Freezing one spin at a time: a lower bound for a C₁₂H₁₂ dianion with one square in the Hubbard model

The neutral parent is C₁₂H₁₂, with the SMILES [CH2]C([CH2])=CC1=CC(=CC=C)C1=C. Its 12 carbons, numbered in that order, have one π orbital each, and the 12 bonds are 1–2–3, 4–5–…–10, 11–12, 2–4, 5–11 and 7–11. The Hamiltonian is H = −t Σ hᵢⱼ + U Σ nᵢ↑nᵢ↓, where hᵢⱼ = Σσ (c†ᵢσ cⱼσ + h.c.) hops along a bond. Here t = 1 and U = 1, so energies are in units of t.

We bound E₀, the lowest energy of this finite lattice model with 14 π electrons, from below using only 12×12 matrices.

Bounds are rounded outwards (lower ones down, upper ones up), unless marked “about”. Gaps and percentages come from the printed numbers.

The Hückel levels are ±2.396, ±1.787, ±1.448, ±0.725, ±0.668 and 0 (twice), so 14 free electrons close a shell below a gap of 0.668. Minimizing the one-body part and the interaction separately gives about −12.05. From above, the best determinant found gives −9.8617 and a Lanczos vector of spin 0 over 627,264 determinants gives E₀ ≤ −10.0735, a correlation energy of 0.2118.

Every multiplet has a state with seven electrons of each spin. Write H = H↑ + H↓, where H↑ has the up spins' one-body terms and half of the interaction. The down electrons don't move in H↑ (a Falicov–Kimball model), so its minimum is found by freezing them on seven atoms, raising those by 0.5, and filling the lowest seven levels. H↓ has the same minimum. There are 792 patterns, in 582 symmetry classes, and all were bounded in interval arithmetic in 0.04 s. These are the lowest eight and the highest two. A bond is cut if just one of its ends holds a frozen electron.

frozen on | equivalent patterns | bonds cut | moving electrons there | energy ≥
{2, 5, 7, 8, 9, 11, 12} | 1 | 7 | 3.23 | −5.3158
{2, 5, 6, 7, 9, 11, 12} | 1 | 7 | 3.24 | −5.3146
{2, 4, 5, 7, 9, 11, 12} | 1 | 7 | 3.24 | −5.3127
{2, 5, 7, 9, 10, 11, 12} | 1 | 8 | 3.26 | −5.3087
{2, 5, 6, 7, 8, 9, 11} | 1 | 6 | 3.26 | −5.2814
{2, 4, 5, 6, 7, 9, 11} | 1 | 6 | 3.27 | −5.2791
{2, 5, 7, 8, 9, 10, 12} | 1 | 9 | 3.30 | −5.2746
{2, 5, 6, 7, 9, 10, 11} | 1 | 7 | 3.29 | −5.2722
{1, 3, 4, 5, 6, 8, 10} | 1 | 8 | 4.18 | −4.8539
{1, 3, 4, 6, 7, 8, 10} | 1 | 8 | 4.19 | −4.8525

With {2, 5, 7, 8, 9, 11, 12} frozen, the filled levels are −2.032, −1.511, −1.098, −0.457, −0.340, 0 and 0.123, and the next is 0.994. Before rounding, the filled levels add up to the table's first energy, so E₀ ≥ 2×(−5.3158) = −10.6316. That closes 72% of the distance from −12.05 to the upper bound and leaves 264% of the correlation energy.

Nothing yet makes the frozen and the moving electrons share one density, as the two spins do at Sᶻ = 0 in any multiplet. Adding Σ wᵢ(nᵢ↑ − nᵢ↓) to H↑ and subtracting it from H↓ leaves H unchanged, and keeps the halves mirror images. A moving electron now pays wᵢ and a frozen one −wᵢ. The table gives mean densities per spin and atom for the pattern above, each rounded on its own, and tuned values of w, with w₁ = 0.

equivalent atoms | frozen | moving | trial state | w
1, 3 | 0 | 0.83 | 0.75 | 0
2 | 1 | 0.42 | 0.54 | −0.13
4 | 0 | 0.70 | 0.59 | −0.08
5 | 1 | 0.41 | 0.53 | −0.12
6 | 0 | 0.70 | 0.60 | −0.07
7 | 1 | 0.44 | 0.53 | −0.13
8 | 1 | 0.58 | 0.60 | −0.08
9 | 1 | 0.42 | 0.52 | −0.12
10 | 0 | 0.71 | 0.59 | −0.07
11 | 1 | 0.51 | 0.50 | −0.13
12 | 1 | 0.45 | 0.51 | −0.11

lowest patterns now | bonds cut | filled levels' sum ≥ | Σw over the pattern | energy ≥
{1, 2, 5, 6, 8, 10, 12} | 9 | −5.6511 | −0.58 | −5.0711
{1, 3, 4, 6, 7, 9, 12} | 10 | −5.5779 | −0.51 | −5.0679
{1, 4, 5, 6, 7, 9, 12} | 8 | −5.6979 | −0.63 | −5.0679
{1, 3, 4, 6, 9, 11, 12} | 10 | −5.5774 | −0.51 | −5.0674
{1, 3, 4, 5, 6, 9, 12} | 8 | −5.5673 | −0.5 | −5.0673
{1, 2, 5, 8, 9, 10, 12} | 7 | −5.6973 | −0.63 | −5.0673

So E₀ ≥ 2×(−5.0711) = −10.1422, and the gap shrinks by 88%, to 32% of the correlation energy. For other U and electron numbers N the same steps give:

U | N | a lowest pattern at w = 0 | bonds cut | E₀ ≥ | with tuned w | E₀ ≤ (determinant)
−4 | 14 | {1, 3, 4, 6, 8, 10, 11} | 12 | −35.682 | −35.176 | −33.434
0.5 | 14 | {2, 5, 7, 8, 9, 11, 12} | 7 | −12.292 | −12.033 | −11.949
2 | 14 | {2, 5, 7, 8, 9, 11, 12} | 7 | −7.557 | −6.782 | −5.723
4 | 14 | {2, 5, 6, 7, 8, 9, 11} | 6 | −2.121 | −1.212 | 0.983
8 | 14 | {2, 5, 6, 7, 8, 9, 11} | 6 | 7.212 | 8.249 | 10.991
16 | 14 | {2, 4, 5, 6, 7, 8, 11} | 4 | 24.150 | 24.919 | 27.602
1 | 12 | {2, 4, 6, 8, 10, 11} | 11 | −11.757 | −11.757 | −11.284
1 | 16 | {2, 4, 5, 7, 8, 9, 10, 11} | 5 | −8.055 | −7.685 | −7.364